Weighted cluster bounds for the Kondo–Heisenberg model on the square lattice at n = 1

Spin-½ electrons move on an infinite two-dimensional lattice. Each site i also has a localized spin ½, labelled i′. The bond vectors, in the lattice basis, are (1,0), (0,1). Each site has four bonds.

  H = Σ_bonds [−t T_ij + J′ S_i′·S_j′] + Σ_sites J_K S_i·S_i′,

with T_ij = Σ_σ (c†_iσ c_jσ + h.c.) and S_i the spin at i. Here t = 1, J′ = 0.5 and J_K = −4. There is n = 1 electron per site, and e is the ground-state energy per site. How well do clusters of 2 to 6 sites bound e from below?

Bounds are rounded outwards (lower ones down, upper ones up), and levels are rounded down unless marked “about”. Gaps and percentages come from the printed numbers.

Single bonds. Sharing each site's terms equally among its bonds writes H as a sum of two-site operators h.
  2 per cell: h = −T_12 + 0.5 S_1′·S_2′ − (S_1·S_1′ + S_2·S_2′). With N = 0 to 4 electrons the lowest levels are −0.375, 0.125 − 0.25√39 ≥ −1.4363, −2.4817, 0.125 − 0.25√39 ≥ −1.4363 and −0.375.
The minima add, so e ≥ 2 × (−2.4817) = −4.9634.

Upper bounds come from trial states. Uncorrelated sites, filled at random so as to minimize just the on-site terms, have energy −1. A Fermi sea among frozen local spins (hardly any net spin) gives e ≤ −2.2754. Separate strips holding 4/5 of the bonds, in matrix-product states of bond dimension 50, give e ≤ −2.0265. A gap is the distance from a lower bound to −2.2754, relative to the energy −1 + 2.2754 = 1.2754 gained over the uncorrelated sites.

Anderson's clusters. Averaging a ground state over the lattice's symmetries keeps its energy and gives equivalent terms equal means. So if a cluster operator h has the same total coefficient, for each type of term, as one cell of H, then e = ⟨h⟩, which is at least the lowest level λ of h over all sectors of particle number and Sᶻ. Particle–hole symmetry makes a chemical potential unnecessary. A cluster's means refer to the lowest state of h, or to a mixture if there are several. The table gives the lower bound on e when each total is shared equally, and when the shares are optimized. Sites are named by position, so 10 is the site at (1,0).
row | sites | shape | bonds | largest sector | equal weights | optimized | gap | seconds
(a) | 00 01 10 | path | 2 | 56 | −3.7328 | −3.6017 | 104% | <0.1
(b) | 00 01 10 11 | 4-ring | 4 | 346 | −3.0123 | −3.0123 | 58% | <0.1
(c) | 00 01 02 11 | star | 3 | 346 | −3.2660 | −3.0363 | 60% | 0.2
(d) | 00 01 02 10 11 | 4-ring, one dangling site | 5 | 2252 | −3.0599 | −2.8877 | 48% | 2
(e) | 01 10 11 12 21 | star | 4 | 2252 | −3.0019 | −2.7122 | 34% | 2
(f) | 00 01 02 10 11 12 | two 4-rings | 7 | 15184 | −2.9539 | −2.8404 | 44% | 43
(g) | 01 02 10 11 12 21 | 4-ring, two dangling sites | 6 | 15184 | −2.9677 | −2.7122 | 34% | 130
With equal weights (d) loses to some smaller cluster. Optimized, (d) with 5 sites beats every equal-weight row. At equal size, optimized (e) beats (d) and (g) beats (f) despite having fewer bonds.

Number the sites as listed, from 1. Row (a) has bonds 12 13. Its optimized weights round to
  h = −2(T_12 + T_13)/2 − 4 S_1·S_1′ + (S_1′·S_2′ + S_1′·S_3′)/2.
With 0, 1, 2, … electrons the lowest levels are about −0.50, −2.50, −3.602, −3.602, −3.602, −2.50, −0.50. The proved minimum gives e ≥ −3.6017.

Row (c) has bonds 12 23 24. Its optimized weights round to
  h = −2(T_12 + T_23 + T_24)/3 − 4 S_2·S_2′ + (S_1′·S_2′ + S_2′·S_3′ + S_2′·S_4′)/3.
The levels are about −0.42, −2.17, −3.036, −3.036, −3.036, −3.036, −3.036, −2.17, −0.42. The proved minimum gives e ≥ −3.0363.

Row (d) has bonds 12 14 23 25 45. Its optimized weights round to
  h = −1.07(T_12 + T_25)/2 − 0.74(T_14 + T_45)/2 − 0.19 T_23 − 0.52(S_1·S_1′ + S_5·S_5′)/2 − 2.66 S_2·S_2′ + 0.1 S_3·S_3′ − 0.92 S_4·S_4′ + 0.58(S_1′·S_2′ + S_2′·S_5′)/2 + 0.17(S_1′·S_4′ + S_4′·S_5′)/2 + 0.25 S_2′·S_3′.
The levels are about −0.42, −1.66, −2.52, −2.84, −2.877, −2.888, −2.877, −2.84, −2.52, −1.66, −0.42. The proved minimum gives e ≥ −2.8883. A separate certificate, not shown, has less rounded coefficients, and its own minimum over all particle numbers gives −2.8877.

Row (e) has bonds 13 23 34 35. In its certificate, h is the sum over rows of the coefficient times the average of the operators.
operators | equal share | mean at equal shares (uncertified) | optimized coefficient, rounded
S_i·S_i′, total −4:
  S_1·S_1′, S_2·S_2′, S_4·S_4′, S_5·S_5′ | 4/5 | 0.20 | 0
  S_3·S_3′ | 1/5 | 0.07 | −4
The terms that leave no choice add −2(T_13 + T_23 + T_34 + T_35)/4 + (S_1′·S_3′ + S_2′·S_3′ + S_3′·S_4′ + S_3′·S_5′)/4.
The levels are about −0.38, −1.99, −2.712, −2.712, −2.712, −2.712, −2.712, −2.712, −2.712, −1.99, −0.38. The proved minimum gives e ≥ −2.7122. Equal weights let ⟨S_1·S_1′⟩ exceed ⟨S_3·S_3′⟩ by 0.13, and the optimum brings both to about 0.13.

Reweighting (e) gains 0.2897, or 40% of its gap at equal weights.

The gap 0.4368 of (e) splits among the terms of H by the difference of their uncertified means:
term | coefficient per site | mean in the bound | in the best trial state | part of the gap
T_ij | −2 | 0.9169 | 0.7088 | 0.416
S_i·S_i′ | −4 | 0.1332 | 0.1520 | −0.075
S_i′·S_j′ | 1 | −0.3458 | −0.2500 | 0.096

Result: −2.7122 ≤ e ≤ −2.2754, a gap of 34%. The lower bound comes from row (e), as worked above.